The magnetic field that flips a spin in a two-electron centre of charge 2 with g = 4

In atomic units and in the continuum, two electrons with g-factor 4 have H = Σ ((pᵢ + B × rᵢ/2)²/2 − 2/rᵢ + 2B·sᵢ) + 1/r₁₂. Bound B*, the infimum of the field strengths at which the lowest triplet is below the lowest singlet.

Final and intermediate bounds are rounded outwards (lower ones down, upper ones up), with their coefficients rounded in the safe direction. Gaps come from the printed bounds.

1. Triplets from below. Drop the repulsion, so that a triplet fills two different orbitals. With m the angular momentum along B and ρ the distance from that axis, the field adds mB/2 + B²ρ²/8, so levels with m = 0 can only rise. For m ≠ 0, (m² − 1)/ρ² + B²ρ²/4 ≥ B√(m² − 1) ≥ B(|m| − 1) gives (m/ρ + Bρ/2)² ≥ 1/ρ² − B, so those lie at most B/2 below the field-free 2p level. The two lowest orbitals are at least −2 and −1/2 − B/2, and with their spins a triplet has at least −5/2 − 5B/2.

2. A singlet. Two electrons in e^(−1.69r) repel by 5·1.69/8 and have ⟨ρ²⟩ = 2/1.69², so their energy is 1.69² − (4 − 5/8)·1.69 + B²/(2·1.69²) ≤ −2.847 + 0.176B². Since −2.847 + 0.176·0.137² ≤ −5/2 − (5/2)·0.137, no triplet is lower up to B = 0.137.

3. Singlets from below. By the diamagnetic inequality, no singlet lies below the field-free ground state. There the repulsion is at least 1/⟨r₁₂⟩ = 32/35 times the projector on the bare 1s² (Bazley), and the next bare level is 3/2 higher. That gives −4 + min(32/35, 3/2) ≥ −3.086.

4. A triplet at B = 0.53. e^(−2r) has 2²/2 − 2·2 + 0.53²/(4·2²) ≤ −1.9824, and (x − iy)e^(−r), with ⟨ρ²⟩ = 6/1², has 1²/2 − 2·1/2 − 0.53/2 + 3·0.53²/(4·1²) ≤ −0.5543. They are orthogonal and exchange only lowers their determinant, so by Newton's theorem they repel by at most the second's ⟨1/r⟩ = 1/2. With both spins down the total is at most −1.9824 − 0.5543 + 0.5 − 1.06 = −3.0967 < −3.086, below every singlet.

Result: 0.137 ≤ B* ≤ 0.53. The gap is 74.2% of the upper bound, 0.53.

Second case. Two electrons with g-factor 6 have H = Σ ((pᵢ + B × rᵢ/2)²/2 − 2/rᵢ + 3B·sᵢ) + 1/r₁₂.

1. Triplets from below. The two lowest orbitals are at least −2 and −1/2 − B/2, and with their spins a triplet has at least −5/2 − 7B/2.

2. A singlet. Two electrons in e^(−1.69r) repel by 5·1.69/8 and have ⟨ρ²⟩ = 2/1.69², so their energy is 1.69² − (4 − 5/8)·1.69 + B²/(2·1.69²) ≤ −2.847 + 0.176B². Since −2.847 + 0.176·0.0986² ≤ −5/2 − (7/2)·0.0986, no triplet is lower up to B = 0.0986.

3. Singlets from below. As in the last case.

4. A triplet at B = 0.33. e^(−2r) has 2²/2 − 2·2 + 0.33²/(4·2²) ≤ −1.9931, and (x − iy)e^(−0.8r), with ⟨ρ²⟩ = 6/0.8², has 0.8²/2 − 2·0.8/2 − 0.33/2 + 3·0.33²/(4·0.8²) ≤ −0.5173. They are orthogonal and exchange only lowers their determinant, so by Newton's theorem they repel by at most the second's ⟨1/r⟩ = 0.8/2. With both spins down the total is at most −1.9931 − 0.5173 + 0.4 − 0.99 = −3.1004 < −3.086, below every singlet.

Result: 0.0986 ≤ B* ≤ 0.33. The gap is 70.1% of the upper bound, 0.33.

Third case. Two electrons with g-factor 10 have H = Σ ((pᵢ + B × rᵢ/2)²/2 − 2/rᵢ + 5B·sᵢ) + 1/r₁₂.

1. Triplets from below. The two lowest orbitals are at least −2 and −1/2 − B/2, and with their spins a triplet has at least −5/2 − 11B/2.

2. A singlet. Two electrons in e^(−1.69r) repel by 5·1.69/8 and have ⟨ρ²⟩ = 2/1.69², so their energy is 1.69² − (4 − 5/8)·1.69 + B²/(2·1.69²) ≤ −2.847 + 0.176B². Since −2.847 + 0.176·0.0629² ≤ −5/2 − (11/2)·0.0629, no triplet is lower up to B = 0.0629.

3. Singlets from below. As in the last case.

4. A triplet at B = 0.20. e^(−2r) has 2²/2 − 2·2 + 0.20²/(4·2²) ≤ −1.9975, and (x − iy)e^(−0.7r), with ⟨ρ²⟩ = 6/0.7², has 0.7²/2 − 2·0.7/2 − 0.20/2 + 3·0.20²/(4·0.7²) ≤ −0.4937. They are orthogonal and exchange only lowers their determinant, so by Newton's theorem they repel by at most the second's ⟨1/r⟩ = 0.7/2. With both spins down the total is at most −1.9975 − 0.4937 + 0.35 − 1 = −3.1412 < −3.086, below every singlet.

Result: 0.0629 ≤ B* ≤ 0.20. The gap is 68.55% of the upper bound, 0.20.